Boundary terms in a cluster bound for the pair-hopping model on a chain with triangles and four sites per cell at n = 1

Spin-½ electrons move on an infinite one-dimensional lattice with sites A, B, C and D in each cell. Each cell's bonds, with the far end's cell offset in brackets, are of five types:
  α: A–C, A–D(1)
  β: A–D, A–C(1)
  γ: B–C, B–D
  δ: C–D
  ζ: C–D(1)
Coordination numbers are 4 for A, 2 for B, and 5 for C and D.

  H = Σ_bonds [−t T_ij − W P_ij],

with T_ij = Σ_σ (c†_iσ c_jσ + h.c.), n_i = n_i↑ + n_i↓ and P_ij = c†_i↑ c†_i↓ c_j↓ c_j↑ + h.c. Here t = 1 and W = 2. There is n = 1 electron per site, and e is the ground-state energy per site.

Take the cluster A0 B0 C0 D0 D1, with sites numbered 1 to 5 in that order. Sites are named by position, so B1 is site B of cell 1. Which equalities between the means of equivalent operators raise its lower bound on e most, once the weights of H's own terms are optimized?

Bounds are rounded outwards (lower ones down, upper ones up). Gaps and percentages come from the printed numbers.

Averaging a ground state over the lattice's symmetries keeps its energy and gives equivalent terms equal means. The equivalent sites are C ~ D. So if a cluster operator h has the same total coefficient, for each type of term, as one cell of H − μ Σ n_i, then 4e − 4μ = ⟨h⟩, which is at least the lowest level λ of h over all sectors of particle number and Sᶻ. Each bound has its own best μ, and a cluster's means refer to a mixture of the lowest states of h with the right density. The cluster has the bonds α 13 15, β 14, γ 23 24, δ 34, ζ 35. Equal weights give
  h = −(T_13 + T_15 + T_23 + T_24 + T_34 + T_35) − 2 T_14 − 2(P_13 + P_15 + P_23 + P_24 + P_34 + P_35) − 4 P_14 − μ[(n_1 + n_2) + (2/3)(n_3 + n_4 + n_5)],
and e ≥ −3.2780 at μ ≈ 0.09. The largest sector has 100 states. Some of the means that should agree are (uncertified)
  T_13 0.325, T_15 0.531;
  P_13 0.380, P_15 0.433;
  T_23 0.732, T_24 0.531;
  P_23 0.528, P_24 0.433;
  n_3 0.939, n_4 0.984, n_5 1.027.
The optimized weights, at μ = 0.16, round to
  h = −1.14 T_13 − 0.86 T_15 − 2 T_14 − 0.95 T_23 − 1.05 T_24 − T_34 − T_35 − 2.43 P_13 − 1.57 P_15 − 4 P_14 − 1.42 P_23 − 2.58 P_24 − 2 P_34 − 2 P_35 − 0.16 n_1 − 0.16 n_2 − 0.28 n_3 − 0.05 n_4 + 0.01 n_5.
With 0, 1, 2, … electrons the lowest levels are about 0.00, −3.63, −10.33, −10.50, −13.683, −12.40, −13.689, −10.26, −9.96, −3.57, −1.28. The proved minimum gives e ≥ [−13.6891 + 0.16 × 4]/4 ≥ −3.2623. A separate certificate, not shown, has less rounded coefficients, and its own minimum over all particle numbers gives −3.2616.

Upper bounds come from trial states. Uncorrelated sites, filled at random, have energy 0. A BCS state (on-site pair amplitudes up to 0.44) gives e ≤ −2.5318. Matrix-product states of bond dimension 16, 40 and 100 give e ≤ −2.6977, −2.7394 and −2.7447. A gap is the distance from a lower bound to −2.7447, relative to the energy 2.7447 gained over the uncorrelated sites.

If operators F and G are equivalent in the lattice, a multiple of F − G may be added to h, and the best one forces ⟨F⟩ = ⟨G⟩. We write d_i = n_i↑ n_i↓, X_ij = Σ_σ (c†_iσ c_jσ + h.c.) n_i,−σ, Y_ij = Σ_σ (c†_iσ c_jσ + h.c.)(n_i,−σ − n_j,−σ)² and R_kij = c†_k↑ c†_k↓ (c_i↓ c_j↑ + c_j↓ c_i↑) + h.c. For the five types of operator whose means disagree most, among simple ones on up to three orbitals, imposing just the most violated relation gives
  R_315 − R_513, with mean 0.093: e ≥ −3.2571;
  n_5 T_13 − n_3 T_15, with mean 0.071: e ≥ −3.2607;
  n_2 n_3 − n_2 n_4, with mean 0.040: e ≥ −3.2585;
  X_51 − X_31, with mean 0.040: e ≥ −3.2536;
  X_15 − X_13, with mean 0.035: e ≥ −3.2547.
Each step below makes such trials and keeps the best, reoptimizing all coefficients. An arrow is a translation, and ~ another symmetry.
step | F | G | their sites | ⟨F⟩, ⟨G⟩ before | both after | lower bound | its rise as a share of the starting gap
1 | X_51 | X_31 | D1 A0 ~ C0 A0 | 0.187, 0.147 | 0.164 | −3.2536 | 1.5%
2 | d_5 | d_4 | D1 → D0 | 0.433, 0.401 | 0.414 | −3.2417 | 2.3%
3 | n_3 d_4 | n_4 d_3 | C0 D0 ~ D0 C0 | 0.365, 0.345 | 0.355 | −3.2370 | 0.9%
4 | R_315 | R_513 | C0 A0 D1 ~ D1 A0 C0 | 0.064, 0.005 | 0.030 | −3.2350 | 0.4%
5 | n_3 T_15 | n_5 T_13 | C0 A0 D1 ~ D1 A0 C0 | 0.375, 0.341 | 0.364 | −3.2330 | 0.4%
6 | X_32 | X_42 | C0 B0 ~ D0 B0 | 0.295, 0.279 | 0.283 | −3.2314 | 0.3%
7 | n_1 n_3 | n_1 n_5 | A0 C0 ~ A0 D1 | 0.835, 0.813 | 0.828 | −3.2303 | 0.2%
8 | X_23 | X_24 | B0 C0 ~ B0 D0 | 0.317, 0.302 | 0.306 | −3.2292 | 0.2%
9 | Y_24 | Y_23 | B0 D0 ~ B0 C0 | 0.541, 0.526 | 0.535 | −3.2287 | 0.1%
10 | X_43 | X_34 | D0 C0 ~ C0 D0 | 0.030, 0.016 | 0.020 | −3.2259 | 0.5%
11 | Y_13 | Y_15 | A0 C0 ~ A0 D1 | 0.394, 0.382 | 0.389 | −3.2255 | 0.1%
12 | n_1 d_5 | n_1 d_3 | A0 D1 ~ A0 C0 | 0.344, 0.336 | 0.340 | −3.2239 | 0.3%
13 | n_2 n_3 | n_2 n_4 | B0 C0 ~ B0 D0 | 0.789, 0.774 | 0.782 | −3.2234 | 0.1%
14 | n_3 T_24 | n_4 T_23 | C0 B0 D0 ~ D0 B0 C0 | 0.520, 0.509 | 0.514 | −3.2234 | 0%

At step 2 the largest mismatch, 0.041 between R_315 and R_513, would have gained 0.0010, against 0.0119 for the one kept.

Optimizing the weights of H's terms imposes 6 relations and gives −3.2616. Whole families, with S_i the spin at i and S_ij = ½ c†_i σ c_j + h.c. (σ being the Pauli matrices), add to that:
family | more relations | lower bound | share of that gap closed
+ d_i | 2 | −3.2435 | 3.5%
+ n_i d_j | 6 | −3.2454 | 3.1%
+ X_ij | 6 | −3.2486 | 2.5%
+ R_kij | 2 | −3.2571 | 0.9%
+ n_i n_j | 2 | −3.2585 | 0.6%
+ d_i d_j | 2 | −3.2587 | 0.6%
+ d_k T_ij | 2 | −3.2601 | 0.3%
+ n_k T_ij | 2 | −3.2607 | 0.2%
+ n_k S_i·S_j | 2 | −3.2608 | 0.2%
+ S_i·S_j | 2 | −3.2611 | 0.1%
+ Y_ij | 2 | −3.2612 | 0.1%
+ the families on up to two orbitals together | 22 | −3.2258 | 6.9%
+ the families on up to three orbitals together | 34 | −3.2222 | 7.6%
The first eight families' largest mismatches at the optimized weights are d_5 0.436 against d_4 0.401; n_2 d_3 0.327 against n_2 d_4 0.296; X_51 0.187 against X_31 0.147; R_315 0.067 against R_513 −0.026; n_2 n_3 0.814 against n_2 n_4 0.774; d_2 d_3 0.153 against d_2 d_4 0.139; d_5 T_13 0.181 against d_3 T_15 0.147; n_5 T_13 0.396 against n_3 T_15 0.325.
The families S_k·S_ij and d_k S_i·S_j, with four relations in all, gain next to nothing alone and have no row. The last row took 0.4 s from a warm start, and the 14 chosen relations reach 97% of its gain over their starting point.

The gap 0.4775 of the best bound splits among the terms of H by the difference of their uncertified means:
term | coefficient per site | mean in the bound | in the best trial state | part of the gap
T_ij on α bonds | −0.5 | 0.426 | 0.428 | −0.001
P_ij on α bonds | −1 | 0.412 | 0.463 | −0.051
T_ij on β bonds | −0.5 | 1.018 | 0.409 | 0.305
P_ij on β bonds | −1 | 0.578 | 0.442 | 0.136
T_ij on γ bonds | −0.5 | 0.579 | 0.607 | −0.014
P_ij on γ bonds | −1 | 0.488 | 0.525 | −0.037
T_ij on δ bonds | −0.25 | 0.205 | 0.368 | −0.041
P_ij on δ bonds | −0.5 | 0.376 | 0.434 | −0.029
T_ij on ζ bonds | −0.25 | 0.895 | 0.354 | 0.135
P_ij on ζ bonds | −0.5 | 0.540 | 0.390 | 0.075

Result: −3.2222 ≤ e ≤ −2.7447, a gap of 17%. The lower bound comes from adding the families on up to three orbitals together, by a separate certificate that is not shown. The best mean-field energy found, −2.5318, is too high by 0.2129 to 0.6904.